Second-order bounds on the dipole moment μ_y of pyridine-2-thione

Pyridine-2-thione, C₅H₅NS, is the planar ring NH–C(S)–CH–CH–CH–CH, numbered 1 to 6 in that order, with S7 on C2. The ring atoms lie on a circle in the yz plane, with z pointing from its centre to N1 and numbers increasing from +z towards +y, and outside bonds are radial. It has N1–C2 = 1.38, C2–C3 = 1.44, C3–C4 = 1.37, C4–C5 = 1.43, C5–C6 = 1.37, C6–N1 = 1.36, C2–S7 = 1.68, N–H = 1.01 and C–H = 1.09 Å. Ĥ is the Coulomb Hamiltonian of 8 π electrons (50 more are frozen) in 7 orbitals: π₁² π₂² π₃² π₄² of Hartree–Fock (RHF) in cc-pVDZ, and the 3 virtual π combinations closest to the STO-3G space. Its rounded integrals define a finite-basis problem, not the continuum one. Energies are in Eh, with totals counted from E(RHF) = −644.241 Eh. The Fock levels are π₁ −0.603 (49% on N1), π₂ −0.434 (36% on C4), π₃ −0.408 (24% on C2), π₄ −0.279 (57% on S7), π₅ 0.156 (32% on C4), π₆ 0.214 and π₇ 0.401 (24% on C4). Percentages are uncertified weights of orbitals on atoms and, below, of vectors in excitations i → a of the RHF determinant (only the largest are listed).

ψ is the lowest of 490 ¹A′ states (in Cs), and A is the dipole moment μ_y, Σqy over all charges q, about the centre of nuclear charge (in D). Operators are projected on these states. Enclose ⟨A⟩ in ψ with a width quadratic in the error of the trial states φ: the normalized Møller–Plesset wavefunctions through a given order. A sharp floor under the second level may be used. Bounds are rounded outwards. Widths are taken from the printed bounds; other table entries, intermediate steps and diagnostics use unrounded values.

As exceptions, shares of the width and ratios quoted in the text come from the printed numbers. The bound s on the sine of φ's angle to ψ is rounded up.

The one-electron matrix of A has the rounded eigenvalues −9.2, −2.57, −2.36, 3.26, 3.34, 9.05, 9.3, and the frozen electrons add −13.38. Filling the unrounded ones from either end with 4 pairs gives A₋ = −35.2 ≤ A ≤ A₊ = 36.6. The second ¹A′ level (75% π₄ → π₅), rounded down, is β = 0.153. A verified Cholesky factorization of Ĥ − β plus a rank-one term proves that only ψ lies below it (this step needs the whole matrix, and is not timed below). Let E and a be the means in φ, r = (Ĥ − E)φ, σ = ‖r‖ and f = (A − a)φ. By Temple and Eckart, the sine of φ's angle to ψ is at most s = σ/√(σ² + (β − E)²).

For x ⊥ φ, subtracting [Ĥ, |x⟩⟨φ| − |φ⟩⟨x|] from A leaves ⟨A⟩ unchanged since ψ is an eigenstate (the hypervirial theorem). In φ, the mean becomes a′ = a − 2⟨r, x⟩ and the spread ρ = ‖f − Kx‖, where K is Ĥ − E projected off φ. Splitting ψ along and across φ then puts ⟨A⟩ between a′ ∓ 2sρ + s²(A∓ − a′ ∓ 2σ‖x‖), and solving Kx ≈ f removes the term linear in s.

Order 4 has E = −0.0615 and σ = 0.01387, so s = 0.01387/√(0.01387² + 0.2145²) ≈ 0.0646. It has a = −5.601, ‖f‖ = 6.831 and ⟨r, f⟩ = −0.00460. On f, K has mean 0.31992 and root mean square 0.34235, so the best multiple is x = (0.31992/0.34235²) f = 2.73 f, with ρ = 6.831×√(1 − (0.31992/0.34235)²) ≈ 2.43. With x minimizing ρ among m vectors f, Kf, …:
m | ms | ρ | ‖x‖ | a′ | 2sρ | lower | upper
0 | – | 6.83 | 0 | −5.601 | 0.881 | −6.7 | −4.5
1 | 2 | 2.43 | 18.6 | −5.576 | 0.314 | −6.02 | −5.08
2 | 10 | 1.33 | 22.3 | −5.558 | 0.171 | −5.86 | −5.20
4 | 16 | 0.395 | 24.6 | −5.541 | 0.0510 | −5.72 | −5.31
8 | 24 | 0.0634 | 25.0 | −5.540 | 0.00818 | −5.68 | −5.35
16 | 34 | 0.000538 | 25.0 | −5.540 | 6.94×10⁻⁵ | −5.67 | −5.36

At m = 8 the bounds are −5.540 − 0.00818 − 0.00416×(29.66 + 0.69) and −5.540 + 0.00818 + 0.00416×(42.14 + 0.69). The two terms in ρ are then 5.0% of the width, against 80% at m = 0. The last x is 63% π₄ → π₅ and 14% π₄ → π₆, and its largest contributions to a′ − a are 0.035 (π₄ → π₅), 0.014 (π₃ π₄ → π₅ π₆) and −0.0095 (π₂ → π₆).

Diagonalization gives −5.5400, from which these errors are counted. Each row uses the first m within 15% of its best width, and the last column divides its width by 0.510, the distance from RHF's −6.050 to the uncertified true −5.540 (A₋ or A₊ marks a bound no better than that):
φ | dimension | σ | s | error of a | of the last a′ | width at m = 0 | m used | lower | upper | relative width
RHF | 1 | 0.224 | 0.826 | −0.51 | 0.21 | 71 | 0 | A₋ | 36 | 140
order 1 | 91 | 0.0915 | 0.412 | −0.47 | 0.042 | 24 | 4 | −13 | 4 | 33
order 2 | 420 | 0.0468 | 0.216 | −0.28 | 0.0096 | 9.4 | 4 | −7.3 | −3.2 | 8.0
order 3 | 490 | 0.0255 | 0.119 | −0.14 | 0.0017 | 4.4 | 8 | −6.0 | −4.9 | 2.2
order 4 | 490 | 0.0139 | 0.0646 | −0.061 | 0.00020 | 2.2 | 8 | −5.68 | −5.35 | 0.65
order 6 | 490 | 0.00391 | 0.0183 | −0.0069 | −1.7×10⁻⁵ | 0.53 | 16 | −5.550 | −5.525 | 0.049
order 8 | 490 | 0.000990 | 0.00461 | 0.0016 | −1.8×10⁻⁶ | 0.14 | 16 | −5.5406 | −5.5390 | 0.0031

For RHF the commutator gains less than 15%. From order 1 to order 8, s falls 89-fold, the plain width 170-fold and the corrected one 11000-fold. The RHF value, −6.05013, is first excluded by order 3, and order 8 proves that correlation in this space raises ⟨A⟩ by 0.5095 to 0.5112 D. ⟨A⟩ is negative, as order 2 is the first to prove. Of the uncertified shift, 0.510, changes of occupation (chiefly π₂ −0.050, π₃ −0.049, π₄ −0.044, π₅ +0.067 and π₆ +0.063) supply 0.262. The other 0.248 is off-diagonal, A_pq times the density matrix, with its largest terms from π₄–π₅ (2×3.86×0.0500 ≈ 0.39), π₃–π₄ (2×5.50×(−0.0252) ≈ −0.28) and π₂–π₆ (2×2.23×(−0.0288) ≈ −0.13).